Ground-state bootstrap of a triangle of quartic oscillators

On the whole of ℝ³, with ħ = 1, H = 0.125p_x² + 0.5p_y² + 0.5p_z² + V and
  V = 0.1(x⁴ + y⁴ + z⁴) + 3[(x² − y²)² + (x² − z²)² + (y² − z²)²].
Bound the ground energy E₀ on both sides.

Bounds, including derived ones, are rounded outwards (lower ones down, upper ones up). Widths, growth factors and percentages come from the printed numbers, and keep two significant digits.

Expanded, V = 6.1x⁴ − 6x²y² − 6x²z² + 6.1y⁴ − 6y²z² + 6.1z⁴. The ground state is invariant under z → −z, y → −y, x → −x and (y, z) → (z, y). The partial derivatives of V are
  V_x = 24.4x³ − 12xy² − 12xz²
  V_y = −12x²y + 24.4y³ − 12yz²
  V_z = −12x²z − 12y²z + 24.4z³
Stationarity, ⟨[H, O]⟩ = 0, gives
  O = xp_x: ⟨p_x²⟩ = 97.6⟨x⁴⟩ − 48⟨x²y²⟩ − 48⟨x²z²⟩
  O = yp_y: ⟨p_y²⟩ = −12⟨x²y²⟩ + 24.4⟨y⁴⟩ − 12⟨y²z²⟩
So E₀ = ⟨ε⟩, with ε = 18.3x⁴ − 18x²y² − 18x²z² + 18.3y⁴ − 18y²z² + 18.3z⁴.

Every state has ⟨O†O⟩ ≥ 0, and the ground state also has ⟨O†[H, O]⟩ ≥ 0, as O cannot lower its energy. For O = ∂_x + W, with a polynomial W, these are ⟨P⟩ ≥ 0 and ⟨N⟩ ≥ 0, where
  P = 4xV_x + W² − W_x, N = ½V_xx − 2WV_x + 0.125W_x² + 0.5W_y² + 0.5W_z², and likewise in the other variables, with their own ⟨p²⟩ from above as the first term of P.

From below:
  O = ∂_x + 0.7x: P₁ = 97.6x⁴ − 48x²y² − 48x²z² + 0.49x² − 0.7
  O = ∂_y + 0.6y: P₂ = −12x²y² + 24.4y⁴ − 12y²z² + 0.36y² − 0.6
  O = ∂_z + 0.6z: P₃ = −12x²z² − 12y²z² + 24.4z⁴ + 0.36z² − 0.6
  ε − 0.125P₁ − 0.5P₂ − 0.5P₃ = 6.1x⁴ − 6x²y² − 6x²z² + 6.1y⁴ − 6y²z² + 6.1z⁴ − 0.06125x² − 0.18y² − 0.18z² + 0.6875
This equals 0.5 + vᵀGv, where the positive pivots of G's Gaussian elimination show that it is a sum of squares:
  v = (z², y², x², 1), G = [6.1, −3, −3, −0.09; −3, 6.1, −3, −0.09; −3, −3, 6.1, −0.030625; −0.09, −0.09, −0.030625, 0.1875], pivots ≈ 6.1, 4.6, 0.29, 0.039
Hence E₀ ≥ 0.5.

From above:
  O = ∂_x + 27x: N₄ = −1317.6x⁴ + 648x²y² + 648x²z² + 36.6x² − 6y² − 6z² + 91.125
  O = ∂_y + 14y: N₅ = 336x²y² − 683.2y⁴ + 336y²z² − 6x² + 36.6y² − 6z² + 98
  O = ∂_z + 14z: N₆ = 336x²z² + 336y²z² − 683.2z⁴ − 6x² − 6y² + 36.6z² + 98
  −ε − 0.02N₄ − 0.04N₅ − 0.04N₆ = 8.052x⁴ − 8.4x²y² − 8.4x²z² + 9.028y⁴ − 8.88y²z² + 9.028z⁴ − 0.252x² − 1.104y² − 1.104z² − 9.6625
This equals −13.7 + vᵀGv:
  v = (z², y², x², 1), G = [9.028, −4.44, −4.2, −0.552; −4.44, 9.028, −4.2, −0.552; −4.2, −4.2, 8.052, −0.126; −0.552, −0.552, −0.126, 4.0375], pivots ≈ 9.0, 6.8, 0.36, 0.34
Hence E₀ ≤ 13.7.

Give weight 1 to x, y and z and weight 2 to each momentum. Both conditions, for all O up to a total weight, and stationarity, for products of two such O, form a semidefinite program in the moments. Its least and greatest ⟨H⟩ bound E₀, and its duals are checked exactly. The width between the bounds is relative to the zero-point energy, E₀ − min V ≈ 2.50.

constraints | free moments | lower | upper | width | seconds
⟨V⟩ with position moments only | 6 | 0 | none | — | 0.03
weight 2, without ⟨O†[H, O]⟩ ≥ 0 | 6 | 0.54 | none | — | 0.03
weight 2 (13 operators) | 6 | 0.54 | 12.77 | 4.9 | 0.07
weight 3 (32 operators) | 14 | 2.436 | 3.62 | 0.47 | 0.2
weight 4 (71 operators) | 27 | 2.4988 | 2.526 | 0.011 | 0.5
weight 5 (140 operators) | 49 | 2.500215 | 2.50073 | 2.1×10⁻⁴ | 1
weight 6 (259 operators) | 81 | 2.50024522 | 2.5002498 | 1.8×10⁻⁶ | 6
weight 7 (448 operators) | 131 | 2.50024591 | 2.50024597 | 2.4×10⁻⁸ | 33

Trial states give E₀ ≤ 2.525 (Hartree product) and E₀ ≤ 2.50024595 (24 oscillator states a variable). The bootstrap's upper bound passes the first at weight 5.

With constraints left out at weight 5, each bound's distance from the opposite end of the best interval, [2.50024591, 2.50024595], grows by the factor in brackets:

restriction | lower | upper
momenta appear in no product | 2.448 (×1700) | 6.89 (×9100)
no O above weight 2 mixes variables | 2.461 (×1300) | 2.78 (×580)
⟨O†O⟩ only without momenta | 2.489 (×360) | 2.525 (×51)
⟨O†[H, O]⟩ ≥ 0 only to weight 4, stationarity kept | 2.4988 (×47) | 2.526 (×53)
no O of weight 5 acts on x | 2.49959 (×21) | 2.5098 (×20)

The same constraints bound other means. The further columns are uncertified.

mean of | certified at weight 5 | a loose optimum at weight 2, without ⟨O†[H, O]⟩ ≥ 0 | Hartree product state
x² | [0.13982, 0.14001] | 0.7699 | 0.13
y² | [0.18734, 0.18742] | 0.78 | 0.18
x²y² | [0.02930, 0.02937] | 0.60 | 0.025
y²z² | [0.03902, 0.03909] | 0.61 | 0.033
x⁴ | [0.04908, 0.04917] | 0.5928 | 0.045
p_x² | [1.9775, 1.9800] | 0.32 | 2.03

The loose optimum has ⟨x⁴⟩/⟨x²⟩² = 1.00, as if |x| took a single value, while the true ratio is in [2.503, 2.516]. The covariance of x² and y² is in [0.00305, 0.00318], so they are correlated. A Gaussian with variances 0.12, 0.17 and 0.17 gives E₀ ≤ 2.635, above the best upper bound by 5.4% of the zero-point energy.